Weighted clusters for the spin-1/2 Heisenberg model in a field on the dice lattice, h = 2

Spins 1/2 sit on the infinite dice lattice (the dual of the tiling 3.6.3.6). Its 2D cell has three sites (A, B1, B2), and B1(1,0) is B1 shifted by (1,0) cells. Each cell's six bonds are equivalent, with J = 1: A–B1, A–B1(1,0), A–B1(0,1), A–B2, A–B2(−1,0), A–B2(0,−1).
H = Σ J Sᵢ·Sⱼ − h Σ Sᶻᵢ counts each bond once, with h = 2 and ħ = 1. Bound the ground-state energy per site, e.

Bounds are rounded outwards (lower ones down, upper ones up), and the levels in the term-by-term sum down. Unless stated otherwise, gaps and percentages come from the printed numbers.

Let c be the mean of ⟨S·S⟩ over the bonds and m(A), m(B) those of ⟨Sᶻ⟩ over each letter's sites. Then e = 2c − (2/3)m(A) − (4/3)m(B). Let each bond take the field (1/3)|J| from an A site and (2/3)|J| from a B site. One bond splits by its total Sᶻ, with levels −0.25 ± √(5/18), −0.25, 0.75. Term by term, e ≥ −2 × 0.7771 = −1.5542.

Any state bounds e from above. These repeat a unit along the given cell vectors, perhaps with commuting or disjoint gates on top, so that interval arithmetic can evaluate them on the infinite lattice.
optimized unit | repeated by | e ≤
three unentangled spins | (1,0) (0,1) | −0.8472
three spins with 6 commuting gates exp(−iθSᶻSᶻ), one a bond, in local axes | (1,0) (0,1) | −0.9540
one 15-site cluster | (2,−3) (1,1) | −0.9313
one 12-site cluster joined by three 4-site gates | (2,0) (0,2) | −0.9688

For Anderson's cluster bound, spread one cell's total couplings, 6 for c, −2 for m(A) and −4 for m(B), over the matching terms in a cluster, to make an operator W. Averaged over its symmetry copies, ⟨W⟩ = 3e in the ground state, so e ≥ λ/3 for its lowest eigenvalue λ. The weights can be tuned, and other terms added with weights that cancel over equivalent places, since neither changes that average. These are six of 49 clusters tried with tuned weights, each the best trade-off of bound and simplicity in its size range, except III, picked as a weaker contrast:
I, B1 with its three neighbours and one further site: B1, A, A(−1,0), A(0,−1), B2(−1,−1)
II, B1 with its three neighbours and three further sites: B1, A, A(−1,0), A(0,−1), B2(−1,0), B2(0,−1), B2(−1,−1)
III, A with its six neighbours: A, B1, B2, B1(1,0), B1(0,1), B2(−1,0), B2(0,−1)
IV, a bond with five of its seven neighbours and two further sites: A, B1, B2, B2(−1,0), B2(0,−1), A(−1,0), A(0,−1), A(1,−1), A(−1,1)
V, A with its six neighbours and five further sites: A, B1, B2(−1,0), B2(0,−1), B2, B1(1,0), B1(0,1), A(−1,0), A(0,−1), B2(−1,−1), A(1,−1), A(−1,1)
VI, A with its six neighbours and six further sites: A, B1, B2, B1(1,0), B1(0,1), B2(−1,0), B2(0,−1), A(1,0), A(−1,0), A(0,1), A(0,−1), A(1,−1), A(−1,1)

The table has certified lower bounds on e, with the number of free weights in brackets. The gap is from a row's best bound to the best trial state's energy, relative to that energy's magnitude, 0.9688.
cluster | sites | bonds | equal weights | tuned weights | added pair terms | added three-site terms | gap | seconds
I | 5 | 5 | −1.0976 | −1.0291 (4) | −1.0290 (10) | −1.0290 (19) | 6.2% | 0.2
II | 7 | 9 | −1.0598 | −1.0160 (2) | −1.0129 (4) | −1.0096 (8) | 4.2% | 0.5
III | 7 | 6 | −1.0911 | none free | none free | none free | 13% | 0.2
IV | 9 | 10 | −1.0935 | −1.0068 (9) | −0.9937 (33) | −0.9904 (118) | 2.2% | 4
V | 12 | 16 | −1.0425 | −0.9942 (14) | −0.9818 (68) | not run | 1.3% | 10
VI | 13 | 18 | −1.0080 | −0.9885 (2) | −0.9806 (6) | not run | 1.2% | 2
On VI, tuned weights close 50% of the gap from −1.0080 and added pair terms 20%. The 5 sites of I beat the 7 of III by 0.0621.

Number the sites of V from 1 to 12. Each row's terms share its weight evenly.
for | terms | equal weight | mean in a ground state of that W | tuned weight
c | 1–2 | 0.375 | −0.304 | 0.73
c | 1–3, 1–4 | 0.75 | −0.298 | 1.43
c | 1–5 | 0.375 | −0.294 | 0.2
c | 1–6, 1–7 | 0.75 | −0.332 | 0.46
c | 2–8, 2–9 | 0.75 | −0.323 | 1.04
c | 3–8, 4–9 | 0.75 | −0.356 | 1
c | 3–12, 4–11 | 0.75 | −0.285 | 0.95
c | 6–11, 7–12 | 0.75 | −0.257 | 0.09
c | 8–10, 9–10 | 0.75 | −0.350 | 0.1
m(A) | 1 | −0.4 | −0.290 | −0.8
m(A) | 8, 9 | −0.8 | −0.168 | −0.8
m(A) | 11, 12 | −0.8 | −0.006 | −0.4
m(B) | 2 | −4/7 | 0.361 | −1.28
m(B) | 3, 4 | −8/7 | 0.333 | −2.45
m(B) | 5 | −4/7 | 0.474 | −0.04
m(B) | 6, 7 | −8/7 | 0.388 | −0.18
m(B) | 10 | −4/7 | 0.362 | −0.05
Equal weights let c be −0.356 on 3–8 but −0.257 on the equivalent 6–11. Tuning gives these two terms the weights 0.50 and 0.045, and both means become −0.318 in a mixture of the tuned W's lowest states. For total Sᶻ = 0, 1, 2, 3, 4, W's lowest levels are −2.8921, −2.9818, −2.9832, −2.9319, −2.7898, and no other sector goes below the least of them. With these rounded weights, interval Cholesky factorization proves W ≥ −2.9832, so e ≥ −0.9944. The table's −0.9942 comes from a separate certificate, with the weights tuned to seven decimals.

That optimum still tells apart operators that the lattice makes equivalent. Added terms equalize the sets (a), (b) and (c) in turn, each the best of up to four tried, using eleven of the 54 further free weights.
set | added terms | mean just before its turn | weight
(a) | SˣSˣ + SʸSʸ on 1–8, 1–9 | 0.140 | −0.316
(a) | SˣSˣ + SʸSʸ on 1–11, 1–12 | 0.135 | −0.185
(a) | SˣSˣ + SʸSʸ on 8–9 | 0.164 | 0.077
(a) | SˣSˣ + SʸSʸ on 8–12, 9–11 | 0.170 | 0.424
(b) | SˣSˣ + SʸSʸ on 2–6, 2–7 | 0.070 | 0.301
(b) | SˣSˣ + SʸSʸ on 3–4 | 0.054 | −0.518
(b) | SˣSˣ + SʸSʸ on 3–5, 4–5 | 0.075 | 0.309
(b) | SˣSˣ + SʸSʸ on 3–10, 4–10 | 0.059 | −0.204
(b) | SˣSˣ + SʸSʸ on 6–7 | 0.083 | 0.112
(c) | SˣSˣ + SʸSʸ on 3–11, 4–12 | −0.091 | 0.213
(c) | SˣSˣ + SʸSʸ on 5–8, 5–9 | −0.127 | −0.057
(c) | SˣSˣ + SʸSʸ on 6–8, 7–9 | −0.124 | −0.047
(c) | SˣSˣ + SʸSʸ on 6–12, 7–11 | −0.117 | −0.061
(c) | SˣSˣ + SʸSʸ on 10–11, 10–12 | −0.123 | −0.048
The 17 earlier weights are now 0.455, 1.794, 0.302, 0.596, 0.296, 1.272, 1.294, 0.015, −0.024, −0.716, −0.715, −0.569, −0.378, −3.677, 0.041, 0.025, −0.011. With this rounding, W ≥ −2.9568, so e ≥ −0.9856, a gain of 0.0088. With unrounded weights, the three steps bring 40.8%, 45.6% and 13.6% of the gain. The table's −0.9818 comes from a separate certificate, with all 68 free weights tuned to seven decimals.

The best lower bound is the table's entry for VI with added pair terms, whose certificate isn't printed. So −0.9806 ≤ e ≤ −0.9688, which is 0.1216 to 0.1334 below the unentangled state's −0.8472. Diagonalizing 12 sites with periods (2,−2) (1,1) gives an uncertified −0.9891, which the lower bound rules out for the infinite lattice.
uncertified mean | optimum of cluster VI | best trial state | difference × coefficient in e
c | −0.3086 | −0.3176 | −0.0180
m(A) | −0.2783 | −0.3887 | 0.0736
m(B) | 0.4117 | 0.4446 | −0.0439
The last column adds up to 0.0117, which differs from cluster VI's gap of 0.0118 owing to rounding.

Retuning cluster V, without added terms, at other values of h gives these bounds, beside its uncertified means:
h | e ≥ | c | m(A) | m(B)
0.5 | −0.7422 | −0.33 | −0.31 | 0.40
1 | −0.8244 | −0.33 | −0.31 | 0.41
1.5 | −0.9081 | −0.33 | −0.30 | 0.41
2.5 | −1.0946 | −0.28 | −0.15 | 0.39
3 | −1.2165 | −0.19 | 0.04 | 0.40
4 | −1.5399 | −0.01 | 0.26 | 0.44
Used as a trial state at another h, the original ground state has energy e + (−(1/3)m(A) − (2/3)m(B))(h − 2), which can't be below that row's bound. Since e ≤ −0.9688, h = 3 gives (1/3)m(A) + (2/3)m(B) ≤ (−1.2165 + 0.9688)/(−1) ≤ 0.248 and h = 0.5 gives (1/3)m(A) + (2/3)m(B) ≥ (−0.7422 + 0.9688)/1.5 ≥ 0.151.